Is there a complete gap above band 3 of a square lattice with plane group p4mm?

An atom in the infinite continuum has H = −∇² + V with

V = −2.5 (cos x + cos y) − 2 (cos 2x cos y + cos x cos 2y).

Lengths are in units of a/2π and energies of (2πħ/a)²/2m, for a square of side a. Reciprocal vectors G = (h, j) have integer entries, and |G|² = h² + j². Bound Δ = min E₄(k) − max E₃(k), over the whole Brillouin zone of the primitive cell.

Bounds are rounded outwards (lower ones down, upper ones up), and squared distances are rounded up. Percentages and bounds on Δ come from the printed numbers, unless marked “before rounding” or “by slope”.

Term by term, V ≥ v = −(2.5×2 + 2×2) = −9. Treated as separate oscillators (uncertified), the wells give Δ ≈ 1.1.

well at (in units of π) | per primitive cell | V | curvatures κ | quanta √(2κ) | lowest level
(0, 0) | 1 | −9.00 | 12.5, 12.5 | 5.00, 5.00 | −4.00
(0.31, 1) | 4 | −0.77 | 2.73, 5.47 | 2.34, 3.31 | 2.06

Symmetry and time reversal leave 1/8 of the zone, a triangle with corners Γ = (0, 0), X = (1/2, 0) and M = (1/2, 1/2), where |k|² ≤ 1/2. Plane waves up to a cutoff give upper bounds. On the rest H(k) ≥ d(G) = (|G| − |k|max)² − 9. If every d exceeds 1.1, subtracting Σ V|G⟩⟨G|V/(d − 1.1) over them (Schur) gives a lower matrix, whose levels below 1.1 are lower bounds at every k. Where a coarse search puts the edges, the two matrices give:

G² up to | waves | least d | E₃ at X | E₄ at Γ
2 | 9 | (√4 − 0.707)² − 9 ≈ −7.3 | ≤ 0.40, no lower bound | ≤ 0.70, no lower bound
5 | 21 | (√8 − 0.707)² − 9 ≈ −4.5 | ≤ −0.37, no lower bound | ≤ 0.58, no lower bound
13 | 45 | (√16 − 0.707)² − 9 ≈ 1.8 | [−1.80, −0.85] | [−0.13, 0.43]
29 | 97 | (√32 − 0.707)² − 9 ≈ 15.5 | [−0.9165, −0.9148] | [0.40429, 0.40491]
53 | 177 | (√58 − 0.707)² − 9 ≈ 38.7 | [−0.91567, −0.91566] | [0.40459, 0.40460]

With 177 waves, the symmetry points and corners show that Δ ≤ 0.41 + 0.92 = 1.33:

k | levels for V = 0 | lower bands, roughly | E₃ | E₄
Γ | 0, 1 (×4) | −4.6, −0.9 | [−0.92, −0.91] | [0.40, 0.41]
X | 1/4 (×2), 5/4 (×4) | −4.6, −0.9 | [−0.92, −0.91] | [0.55, 0.56]
M | 1/2 (×4) | −4.6, −0.9 | [−0.95, −0.94] | [1.03, 1.04]

In between, use that H(k) − |k|² is affine in k. Cut the domain into six cells and freeze the three lowest states of each centre. Their top Ritz value is at least E₃ and convex in k, so the corners prove E₃ ≤ −0.86:

corners | top Ritz value there
Γ, (1/4, 0), (1/8, 1/8) | −0.88, −0.89, −0.90
(1/8, 1/8), (1/4, 0), (1/4, 1/4) | −0.90, −0.87, −0.89
(1/4, 0), X, (1/4, 1/4) | −0.89, −0.86, −0.86
(1/4, 1/4), (3/8, 1/8), (1/2, 1/4) | −0.90, −0.90, −0.90
(1/4, 1/4), (1/2, 1/4), M | −0.86, −0.90, −0.88
(3/8, 1/8), X, (1/2, 1/4) | −0.91, −0.87, −0.89

For E₄, cut the domain afresh, and in each cell add to the lower matrix a large multiple of the projector on the centre's three lowest states. That has rank three, so the least eigenvalue μ is still at most E₄. For any point c, μ − |k − c|² is concave in k, so its least value at the corners bounds the whole cell. With rounded entries this gives E₄ ≥ 0.40:

corners | μ there | c | squared distance to c | least difference
Γ, (1/8, 0), (1/16, 1/16) | 0.40, 0.42, 0.41 | Γ | 0, 0.02, 0.01 | 0.40
(1/16, 1/16), (1/8, 0), (1/8, 1/8) | 0.41, 0.42, 0.44 | (1/16, 1/16) | 0, 0.01, 0.01 | 0.41
(1/8, 0), (1/4, 0), (1/8, 1/8) | 0.42, 0.47, 0.44 | (1/8, 0) | 0, 0.02, 0.02 | 0.42
(1/8, 1/8), (1/4, 0), (1/4, 1/4) | 0.44, 0.46, 0.56 | (0.15, 0.1) | 0.01, 0.02, 0.04 | 0.43
(1/4, 0), X, (1/4, 1/4) | 0.47, 0.54, 0.55 | (1/4, 0) | 0, 0.07, 0.07 | 0.47
(1/4, 1/4), X, M | 0.56, 0.47, 0.96 | (0.47, 0.03) | 0.10, 0.01, 0.23 | 0.46

Conversely, E₃ ≥ −0.9156690 at X and E₄ ≤ 0.4045952 at Γ, so Δ ≤ 1.3202642. The slack is the distance to that, as a share of its size. Now bisect the worst cell repeatedly, each half keeping its parent's bound if that is better. Here the corner values and distances aren't rounded. For comparison, the last column uses only that √(E + 9) has slope at most 1 in k, with at least as many cells.

cells | max E₃ ≤ | min E₄ ≥ | Δ ≥ | slack | time | Δ ≥, by slope
1 + 1 | −0.64 | 0.29 | 0.93 | 30% | 28 ms | −2.93
6 + 6 | −0.860 | 0.400 | 1.260 | 4.6% | 0.2 s | −0.69
24 + 24 | −0.904 | 0.404 | 1.308 | 0.93% | 0.9 s | 0.39
100 + 24 | −0.91501 | 0.40459 | 1.31960 | 0.050% | 1.6 s | 0.92
400 + 24 | −0.9156672 | 0.4045945 | 1.3202617 | 0.00019% | 4.6 s | 1.15

So 1.3202617 ≤ Δ ≤ 1.3202642, and the gap is complete. Before rounding, the cutoff's uncertainty in the two levels behind the upper bound makes up 96% of this interval. Discarding the cells whose bounds rule them out puts the maximum within 0.022 of X and the minimum within 0.00098 of Γ, up to symmetry, so the gap is indirect. The oscillator estimate is about 0.83 times the gap.

The same proof at other depths gives:

V scaled by | max E₃ | min E₄ | Δ
0.25 | [0.91, 0.92] | [0.88, 0.89] | [−0.04, −0.02]
0.5 | [0.57, 0.58] | [0.61, 0.62] | [0.03, 0.05]
0.75 | [−0.07, −0.06] | [0.51, 0.52] | [0.57, 0.59]
1 | [−0.9156690, −0.9156672] | [0.4045945, 0.4045952] | [1.3202617, 1.3202642]

The gap opens between 0.25 and 0.5 times this depth.